How much charge puts NeF¹⁸⁺'s 4fφ level at −8?

An electron in ℝ³ has H = −½Δ − λ(10/r_A + 9/r_B) in atomic units, with A and B fixed 0.5 apart. 4fφ is the lowest level with axial angular momentum 3. We enclose the coupling λ at which its energy is −8.

Bounds are rounded outwards (lower ones down, upper ones up), and the denominator ⟨P·WP⟩ is rounded down. Gaps come from the printed bounds.

Put ξ = (r_A+r_B)/0.5, η = (r_B−r_A)/0.5 and ψ = (x+iy)³e^(−ξ)P(ξ,η), with AB along z. Times 2r_Ar_B, the equation becomes LP = λWP, with W = 9.5ξ + 0.5η ≥ 9 and
LP = −(ξ²−1)(P_ξξ − 2P_ξ) − 8ξ(P_ξ − P) − (1−η²)(P_ηη − P) + 8ηP_η.
L is symmetric for the weight [(ξ²−1)(1−η²)]³e^(−2ξ), under which ξ and η are independent, with ⟨ξ⟩ = 591/154, ⟨ξ²⟩ = 1259/77, ⟨ξ³⟩ = 11845/154, ⟨ξ⁴⟩ = 4368/11, ⟨η²⟩ = 1/9, ⟨η⁴⟩ = 1/33, ⟨η⁶⟩ = 5/429 and ⟨η⁸⟩ = 7/1287.

λ is the lowest eigenvalue of this problem, and Temple's bound needs a floor ρ under the second. The values of 1/λ are the eigenvalues of the attraction relative to −½Δ + 8. For one charge Z they are (1/4)Z times 1/4 (once), 1/5, 1/6, …, from hydrogen's levels at m = 3. By Weyl's inequality, the sum's second is at most A's second plus B's first. So 1/λ₂ ≤ (5/2)(1/5) + (9/4)(1/4), and ρ = 16/17 will do. Adding the two top ones already gives λ ≥ 16/19.

L acts as
L(1) = 1 + 8ξ − η²,
L(ξ) = −2 − 7ξ + 10ξ² − ξη²,
L(η) = 9η + 8ξη − η³,
L(η²) = −2 + 19η² + 8ξη² − η⁴,
so P = 27 + ξ + 2η + 2η² has LP = 21 + 209ξ + 18η + 10ξ² + 16ξη + 11η² + 15ξη² − 2η³ − 2η⁴ and WP = 256.5ξ + 13.5η + 9.5ξ² + 19.5ξη + η² + 19ξη² + η³.
Then ⟨P·LP⟩/⟨P·WP⟩ ≈ 31381.28/36230.43, the mean, is between 0.86615 and 0.86616, so λ ≤ 0.86616. The residual f = LP − 0.87WP is
21 − 14.155ξ + 6.255η + 1.735ξ² − 0.965ξη + 10.13η² − 1.53ξη² − 2.87η³ − 2η⁴.
Averaged over η, f² is about 491.742 − 633.840ξ + 281.917ξ² − 49.7078ξ³ + 3.01023ξ⁴, and its exact coefficients give ⟨f²⟩ ≤ 40.9. The variance is at most ⟨f²/W⟩/⟨P·WP⟩, and W ≥ 9 puts that under 40.9/(9×36230.43) ≤ 0.000126. Temple's bound, mean − variance/(ρ − mean), is λ ≥ 0.86615 − 0.000126/(16/17 − 0.86616) ≥ 0.8644.

Goerisch's device recovers what W ≥ 9 wastes: for any polynomial w, ⟨f²/W⟩ ≤ 2⟨fw⟩ − ⟨Ww²⟩ + ⟨(f−Ww)²⟩/9. From 4.55 at w = 0, the best w of degrees (0,1) in ξ and η gives 3.31 (λ ≥ 0.86493), (1,2) gives 1.64 (λ ≥ 0.86554), (1,4) gives 1.63 (λ ≥ 0.86555), (2,6) gives 1.16 (λ ≥ 0.86572) and (4,8) gives 1.04 (λ ≥ 0.86576).

At w = 0, dropping any term but the 27 from 27 + ξ + 2η + 2η² leaves [0.8609, 0.8664] without ξ, [0.8637, 0.8663] without 2η and [0.8637, 0.8662] without 2η².

Lehmann's method maximizes Temple's bound over all P of given degrees in ξ and η, still with ρ = 16/17. The small w has the same degrees as P, and the large w, which the gap refers to, one more in ξ and two more in η. Each row raises whichever degree turns out to help more.
degrees | λ ≥ (small w) | λ ≥ (large w) | λ ≤ | gap/λ | time
(0,0) | 0.8618 | 0.8647 | 0.8665 | 0.21% | 2 ms
(1,0) | 0.86434 | 0.86565 | 0.86624 | 0.068% | 3 ms
(1,1) | 0.86506 | 0.86579 | 0.86617 | 0.044% | 6 ms
(1,2) | 0.86578 | 0.86596 | 0.86614 | 0.021% | 10 ms
(2,2) | 0.866054 | 0.866086 | 0.866119 | 0.0038% | 20 ms
(3,2) | 0.8661018 | 0.8661090 | 0.8661170 | 0.00092% | 40 ms
(4,2) | 0.8661120 | 0.8661143 | 0.8661167 | 0.00028% | 60 ms
(5,2) | 0.86611460 | 0.86611573 | 0.86611661 | 0.00010% | 90 ms

By scaling, charges 10 and 9 at the distance 0.5λ have the energy (−8)/λ². By the virial theorem, distance times energy falls as they part, so NeF¹⁸⁺ at 0.5 has 4fφ below (−8)/0.866117 ≤ −9.236.